A ladder of bounds on the lowest ¹Σg⁺, ³Σu⁺ and ¹Σu⁺ levels of two electrons on three charges 5/4 (line, R = 1.25 bohr)

Two electrons move in the continuum around fixed point charges: X(1), X(2) and X(3) lie on a line in that order, with spacing R, where R = 1.25. In atomic units Ĥ = h₁ + h₂ + 1/r₁₂, with h = −∇²/2 − (5/4)/r_X(1) − (5/4)/r_X(2) − (5/4)/r_X(3). Energies omit the Coulomb energy among the centres, 2·(25/16)/1.25 + (25/16)/2.5 = 3.125. The point group is D∞h, of whose rotations about the z axis only multiples of 45° are used to sort the states. In each of the sectors ¹Σg⁺ (totally symmetric), ³Σu⁺ (transforming like z) and ¹Σu⁺, the levels are E₀ ≤ E₁ ≤ …, with each multiplet counted once. Enclose E₀.

Bounds are rounded outwards (lower ones and ρ down, upper ones up). Percentage gaps come from the printed numbers.

The simplest bound unites the centres. With the hydrogen-like g_A = −∇²/2 − 3.75/r_A, h = (1/3)g_X(1) + (1/3)g_X(2) + (1/3)g_X(3), so dropping the repulsion and filling each g's shells gives at least −14.0625 for singlets (1s²) and −8.7890625 for triplets (1s 2s). The states of h below −0.339 are counted by the eigenvalues above 1 of its Birman–Schwinger kernel. Expanding that in 1518 Sturmians, with a bound on the rest, shows that eigenvalue number 31 is at most 0.958, so there are only 30: 6×σg + 4×σu + 4×πu + 2×πg + 2×δg + δu + φu. Gaussian orbitals |i⟩ approximate those, and 3×σg + πg + δg + 2×πu + 2×σu more allow for correlation. Bounds on their residuals prove h ≥ Σ eᵢ|i⟩⟨i| − 0.339(1 − P), where P projects on all 43. These are the main ones used below, with their radius about the centre of charge, their mean inverse distance from each kind of centre (which shows where they sit) and their e:

orbital | √⟨r²⟩ | ⟨1/r_X(1)⟩ | ⟨1/r_X(2)⟩ | e
1σg | 1.11 | 0.87 | 1.40 | −2.7506
1σu | 1.61 | 1.00 | 0.75 | −1.9731
2σg | 2.25 | 0.66 | 0.84 | −1.2186
3σg | 2.8 | 0.50 | 0.45 | −0.9366
2σu | 3.7 | 0.39 | 0.35 | −0.7826
3σu | 4.7 | 0.27 | 0.26 | −0.4658

¹Σg⁺ has 9·10/2 (σg⊗σg) + 6·7/2 (σu⊗σu) + 6·7/2 (πu⊗πu) + 3·4/2 (πg⊗πg) + 3·4/2 (δg⊗δg) + 1·2/2 (δu⊗δu) + 1·2/2 (φu⊗φu) = 101 configurations. ³Σu⁺ has 9·6 (σg⊗σu) + 6·3 (πu⊗πg) + 3·1 (δg⊗δu) = 75 configurations. ¹Σu⁺ has 9·6 (σg⊗σu) + 6·3 (πu⊗πg) + 3·1 (δg⊗δu) = 75 configurations. Without repulsion a configuration has its bare energy, the sum of its e. A state with an electron outside P is only known to lie above −2.7506 − 0.339 = −3.0896, a ceiling on every bound from these orbitals. Bazley's projection restores part of the repulsion: by Cauchy–Schwarz, 1/r₁₂ is at least the operator that is (Q r₁₂ Q)⁻¹ on a set Q of configurations and 0 elsewhere, so that replacement lowers every level.

Alone in Q, a configuration is lifted by 1/⟨r₁₂⟩, which is less than its true ⟨1/r₁₂⟩, while the others stay at their bare energies. The lowest few are:

sector | configuration | bare | ⟨r₁₂⟩ | bare + 1/⟨r₁₂⟩ | ⟨1/r₁₂⟩
¹Σg⁺ | (1σg)² | −2.7506 − 2.7506 = −5.5012 | 1.427 | −4.80 | 0.928
¹Σg⁺ | 1σg 2σg | −2.7506 − 1.2186 = −3.9692 | 2.205 | −3.52 | 0.714
¹Σg⁺ | (1σu)² | −1.9731 − 1.9731 = −3.9462 | 2.033 | −3.45 | 0.721
¹Σg⁺ | 1σg 3σg | −2.7506 − 0.9366 = −3.6872 | 2.782 | −3.33 | 0.463
³Σu⁺ | 1σg 1σu | −2.7506 − 1.9731 = −4.7237 | 2.133 | −4.25 | 0.540
³Σu⁺ | 1σg 2σu | −2.7506 − 0.7826 = −3.5332 | 3.658 | −3.26 | 0.325
³Σu⁺ | 1σg 3σu | −2.7506 − 0.4658 = −3.2164 | 4.516 | −2.99 | 0.259
³Σu⁺ | 1σu 2σg | −1.9731 − 1.2186 = −3.1917 | 2.898 | −2.85 | 0.444
¹Σu⁺ | 1σg 1σu | −2.7506 − 1.9731 = −4.7237 | 1.452 | −4.03 | 0.907
¹Σu⁺ | 1σg 2σu | −2.7506 − 0.7826 = −3.5332 | 3.637 | −3.26 | 0.364
¹Σu⁺ | 1σg 3σu | −2.7506 − 0.4658 = −3.2164 | 4.515 | −2.99 | 0.262
¹Σu⁺ | 1σu 2σg | −1.9731 − 1.2186 = −3.1917 | 2.045 | −2.70 | 0.690

With Q made of all configurations of the lowest orbitals (34 s in all), each sector's first two levels are bounded as follows:

orbitals | size of Q in ¹Σg⁺ | E₀ ≥ | E₁ ≥ | size of Q in ³Σu⁺ | E₀ ≥ | E₁ ≥ | size of Q in ¹Σu⁺ | E₀ ≥ | E₁ ≥
1 | 1 | −4.8003 | −3.9692 | 0 | −4.7237 | −3.5332 | 0 | −4.7237 | −3.5332
2 | 2 | −4.7822 | −3.9692 | 1 | −4.2549 | −3.5332 | 1 | −4.0348 | −3.5332
4 | 3 | −4.7762 | −3.9692 | 1 | −4.2549 | −3.5332 | 1 | −4.0348 | −3.5332
5 | 5 | −4.7538 | −3.6872 | 2 | −4.2360 | −3.5332 | 2 | −4.0311 | −3.5332
8 | 9 | −4.7518 | −3.5182 | 4 | −4.2348 | −3.5332 | 4 | −4.0185 | −3.5332
13 | 14 | −4.7477 | −3.5099 | 8 | −4.2300 | −3.2539 | 8 | −4.0058 | −3.2407
18 | 29 | −4.7432 | −3.5016 | 18 | −4.2281 | −3.2508 | 18 | −4.0031 | −3.2376
30 | 49 | −4.7400 | −3.4970 | 34 | −4.2260 | −3.2470 | 34 | −3.9982 | −3.2338
37 | 67 | −4.7356 | −3.4949 | 46 | −4.2246 | −3.2457 | 46 | −3.9809 | −3.2305
43 | 101 | −4.7041 | −3.4584 | 75 | −4.2115 | −3.2382 | 75 | −3.9496 | −3.2186

For a normalized ψ of K symmetrized correlated Gaussians, λ = ⟨Ĥ⟩ is an upper bound and r = (Ĥ − λ)ψ is the residual. If λ < ρ ≤ E₁, then (Ĥ − E₀)(Ĥ − ρ) ≥ 0, which gives Temple's E₀ ≥ λ − ‖r‖²/(ρ − λ). Even with half its kinetic energy, h is certified to stay above −3.8. So with T the electrons' kinetic energy and any s > 0, Ĥ + c ≥ (T + s)/2 for c = 7.6 + s/2. Dividing the product by Ĥ + c discounts the residual's short wavelengths, and gives the weighted bound E₀ ≥ λ − μ(ρ + c)/(ρ − λ) for a certified μ ≥ 2⟨r|(T + s)⁻¹|r⟩. Both norms are rounded up far enough to cover the rounding of λ.

¹Σg⁺ has ρ = −3.459, s = 2 and c = 8.6:

K | λ | ‖r‖² | μ | Temple's bound | weighted bound | seconds
4 | −4.642 | 1.83 | 0.0705 | −6.19 | −4.949 | 0.3
8 | −4.6665 | 1.23 | 0.0212 | −5.69 | −4.7568 | 0.6
16 | −4.6740 | 0.647 | 0.00433 | −5.207 | −4.6924 | 1.2
32 | −4.67562 | 0.279 | 0.000583 | −4.905 | −4.67809 | 2.4
64 | −4.675836 | 0.108 | 4.79×10⁻⁵ | −4.7646 | −4.676039 | 7.2
128 | −4.6758528 | 0.0393 | 3.62×10⁻⁶ | −4.7082 | −4.6758681 | 21
256 | −4.67585396 | 0.0178 | 5.08×10⁻⁷ | −4.6905 | −4.67585611 | 78

In the last row ρ − λ = 1.21685396, so the weighted bound subtracts 5.08×10⁻⁷·5.141/1.21685396 ≤ 0.00000215.

³Σu⁺ has ρ = −3.239, s = 2 and c = 8.6:

K | λ | ‖r‖² | μ | Temple's bound | weighted bound | seconds
4 | −4.179 | 1.64 | 0.0537 | −5.93 | −4.486 | 0.2
8 | −4.1986 | 1.13 | 0.0179 | −5.38 | −4.2987 | 0.4
16 | −4.2052 | 0.555 | 0.00344 | −4.780 | −4.2243 | 1
32 | −4.20653 | 0.245 | 0.000439 | −4.460 | −4.20897 | 2.5
64 | −4.206690 | 0.0823 | 3.24×10⁻⁵ | −4.2918 | −4.206870 | 6.8
128 | −4.2067014 | 0.0315 | 3.19×10⁻⁶ | −4.2393 | −4.2067191 | 21
256 | −4.20670245 | 0.0166 | 4.05×10⁻⁷ | −4.2239 | −4.20670470 | 79

In the last row ρ − λ = 0.96770245, so the weighted bound subtracts 4.05×10⁻⁷·5.361/0.96770245 ≤ 0.00000225.

¹Σu⁺ has ρ = −3.219, s = 2 and c = 8.6:

K | λ | ‖r‖² | μ | Temple's bound | weighted bound | seconds
4 | −3.869 | 1.85 | 0.0901 | −6.72 | −4.615 | 0.2
8 | −3.903 | 1.36 | 0.0297 | −5.90 | −4.137 | 0.4
16 | −3.9146 | 0.744 | 0.00632 | −4.99 | −3.9635 | 1.1
32 | −3.91703 | 0.334 | 0.000890 | −4.396 | −3.92390 | 2.5
64 | −3.917368 | 0.113 | 8.66×10⁻⁵ | −4.080 | −3.918036 | 6.7
128 | −3.9173967 | 0.0418 | 6.66×10⁻⁶ | −3.9773 | −3.9174481 | 20
256 | −3.91739883 | 0.0200 | 7.98×10⁻⁷ | −3.9461 | −3.91740498 | 74

In the last row ρ − λ = 0.69839883, so the weighted bound subtracts 7.98×10⁻⁷·5.381/0.69839883 ≤ 0.00000615.

Here are the lower bounds together. In brackets is each one's gap to the best upper bound, relative to the ionization energy (the ion's ground energy, from a separate trial function, less this level's upper bound: −2.750 + 4.675 = 1.925 for ¹Σg⁺, −2.750 + 4.206 = 1.456 for ³Σu⁺, −2.750 + 3.917 = 1.167 for ¹Σu⁺).

method | ¹Σg⁺ | ³Σu⁺ | ¹Σu⁺
united centres | −14.063 (488%) | −8.79 (315%) | −14.063 (869%)
bare | −5.5012 (43%) | −4.7237 (36%) | −4.7237 (69%)
Bazley, one configuration | −4.8003 (6.5%) | −4.2549 (3.3%) | −4.0348 (10%)
Bazley, 43 orbitals | −4.7041 (1.5%) | −4.2115 (0.33%) | −3.9496 (2.8%)
Temple | −4.6905 (0.76%) | −4.2239 (1.2%) | −3.9461 (2.5%)
weighted | −4.67585611 (0.00011%) | −4.20670470 (0.00015%) | −3.91740498 (0.00053%)
E₀ ∈ | [−4.67585611, −4.67585396] | [−4.20670470, −4.20670245] | [−3.91740498, −3.91739883]

³Σu⁺ − ¹Σg⁺ is in [0.46914926, 0.46915366], and the first row whose bound on ³Σu⁺ proves that order is "Bazley, one configuration". ¹Σu⁺ − ¹Σg⁺ is in [0.75844898, 0.75845728], and the first row whose bound on ¹Σu⁺ proves that order is "Bazley, one configuration". Adding 3.125 for the centres puts ¹Σg⁺ above −1.551, at least 0.011 above separated centres with one 1s electron on a charge 5/4 and one 1s electron on another charge 5/4 (−25/32 − 25/32 = −1.5625). Adding 3.125 for the centres puts ³Σu⁺ above −1.082, at least 0.480 above separated centres with one 1s electron on a charge 5/4 and one 1s electron on another charge 5/4. The lowest triplet is ³Σu⁺, as the same methods give ³Πu ≥ −3.5431, ³Σg⁺ ≥ −3.5119, ³Πg ≥ −3.1976 and at least −3.1410 in every other sector. The last trial functions have these means, which are not bounds (Σ runs over the electrons, and equivalent centres are averaged):

state | kinetic energy | r₁₂ | 1/r₁₂ | Σ1/r_X(1) | Σ1/r_X(2)
¹Σg⁺ | 2.026 | 1.74 | 0.732 | 1.737 | 2.474
³Σu⁺ | 2.451 | 2.31 | 0.494 | 1.854 | 2.014
¹Σu⁺ | 2.270 | 1.80 | 0.711 | 1.708 | 2.103